Lattice gas on the trillium lattice, with a hard core, V₃, V₄ and V₅

The infinite trillium lattice has sites (2,1,−1), (0,0,0), (−1,2,1), (1,−1,2), repeated with periods (4,0,0), (0,4,0) and (0,0,4), with metric R² = x² + y² + z². Each site has an occupation n = 0 or 1, and H = Σ V nᵢnⱼ, counting each pair once, with couplings labelled by symmetry class. No two particles may form a pair of class 1 or 2.

class | R² | example | pairs per site
1 | 6 | (2,1,−1) to (0,0,0) | 3
2 | 14 | (0,0,0) to (3,2,1) | 6
3 | 16 | (0,0,0) to (4,0,0) | 3
4 | 22 | (0,0,0) to (−3,3,2) | 3
5 | 30 | (0,0,0) to (−5,2,1) | 6

Bound the least energy per site E₀ at each density θ from 0 to close packing, for (V₃, V₄, V₅) = (4, 3, 1) and (10, 8, 1).

With spatial averages θ = ⟨n⟩ and P = ⟨nᵢnⱼ⟩, the energy per site is E = 3V₃P₃ + 3V₄P₄ + 6V₅P₅. An inequality that holds in every state of a small cluster can be averaged over all the cluster's symmetry images. That makes it a linear constraint on these moments in any configuration, periodic or not. Below, a, b, c, … are the values on a cluster's sites, in order, and brackets give the classes of their pairs. Coexisting domains of two structures attain the chord between their points (θ, E). Kanamori's method proves a chord to be E₀ by writing E minus the chord as a sum of nonnegative terms.

For (4, 3, 1), E = 12P₃ + 9P₄ + 6P₅. A search of periodic cells suggests these structures, with moments (θ, P₃, P₄, P₅):
I: the empty lattice; (0, 0, 0, 0); E = 0
II: particles only where x + y − z ≡ 2 mod 8 (8-site cell, space group R32); (1/8, 0, 0, 0); E = 0
III: particles only where x ≡ 1 mod 4 (4-site cell, space group R32); (1/4, 1/4, 0, 0); E = 3

Chord I–II is exact, as E = 12P₃ + 9P₄ + 6P₅ ≥ 0.
On the 8-site cluster a (2,1,−1), b (0,0,0), c (4,0,0), d (−1,2,1), e (3,2,1), f (1,−1,2), g (1,3,2), k (2,1,3) [ab, ac, ad, ae, af, ag, bd, be, bf, bg, bk, ce, cf, ck, df, dg, dk, ef, eg, ek, fk, gk excluded; ak, bc, de, fg in class 3; cg in 4; cd in 5], the integer N = a+b+c+d+e+f+g+k has ⟨N⟩ = 8θ and ⟨N²⟩ = 8θ + 8P₃ + 2P₄ + 2P₅, so (N−1)(N−2) ≥ 0 gives L₁ = 1 − 8θ + 4P₃ + P₄ + P₅ ≥ 0.
Chord II–III is exact, as E − (24θ − 3) = 3L₁ + 6P₄ + 3P₅ ≥ 0.
On the triangle a (1,3,−2), b (0,0,0), c (4,0,0) [ab excluded; bc in 3; ac in 4], (a+b−c)(a+b−c−1) ≥ 0 gives L₂ = θ − P₃ − P₄ ≥ 0.
On (0,0,0), (4,0,0), (−1,−2,1) [ac excluded; ab in 3; bc in 5], (a−b+c)(a−b+c−1) ≥ 0 gives L₃ = θ − P₃ − P₅ ≥ 0.
Also 1/4 − θ = (1/4)L₁ + (3/4)L₂ + (1/4)L₃ + (1/2)P₄, so III is close-packed.

So at chemical potential μ the ground state has θ = 1/8 for 0 < μ < 24. A linear program at fixed θ also bounds E₀, starting from the range that the one-site moment leaves each term alone (Fréchet's inequalities). The table gives its bound at the θ of II and III as larger clusters are admitted, and the worst gap there, relative to |E| = 3 of III.

θ | 1/8 | 1/4 | gap
each term alone (Fréchet) | 0 | 0 | 100%
plus L on ≤ 3 sites | 0 | 0 | 100%
plus L on ≤ 8 sites | 0 | 3 | 0

For (10, 8, 1), E = 30P₃ + 24P₄ + 6P₅. The candidates are:
I: θ = 0, E = 0
II: θ = 1/8, E = 0
IV: particles only where z ≡ 0 mod 5 (20-site cell, space group P4₃2₁2); (1/5, 2/15, 0, 1/15); E = 22/5
III: θ = 1/4, E = 15/2

Chord I–II is exact, as E = 30P₃ + 24P₄ + 6P₅ ≥ 0.
On a (1,−1,−2), b (−2,1,−1), c (2,1,−1), d (0,0,0), e (4,0,0), f (0,4,0), g (−1,−2,1), k (−1,2,1), l (3,2,1), m (1,−1,2), o (1,3,2), p (2,1,3), r (0,0,4), add these lines, whose means follow the arrows:
  a + b + g − 2(d + e + f + r) − 3(c + k + l + m + o + p) → −23θ
  3(cp + kl + mo) + de + df + dr → 12P₃
  3(eo + fp + lr) − (ak + bm + cg) → 6P₄
  2(cr + ek + fm) − (af + ap + bl + br + eg + go) → 0, in class 5
  ef + er + fr − (ao + bp + gl) → 0, in a further class 6, with R² = 32
Over 73 allowed states the least sum is −3, so L₄ = 3 − 23θ + 12P₃ + 6P₄ ≥ 0.
On a cluster of 20 sites, optimized weights (not listed), checked on all 692 allowed states, give L₅ = 12 − 96θ + 52P₃ + 17P₄ + 6P₅ ≥ 0.
Chord II–IV is not proved: E − ((176/3)θ − 125/17) = (87/17)L₁ + (8/51)L₄ + (5/34)L₅ + (525/34)P₄ ≥ 0 falls 1/51 short, at moments (3/17, 3/34, 0, 1/17) for which no structure was found.
Chord IV–III is exact, as E − (62θ − 8) = 8L₁ + 2L₃ + 16P₄ ≥ 0.
At θ = 1/4 the linear program's bound, with Fréchet's inequalities always kept, drops from 15/2 to 90/13 without L₁ and 59/8 without L₃. No other single L matters there.

The searches whose results were kept took 0.4 s, with candidate clusters and inequalities already listed.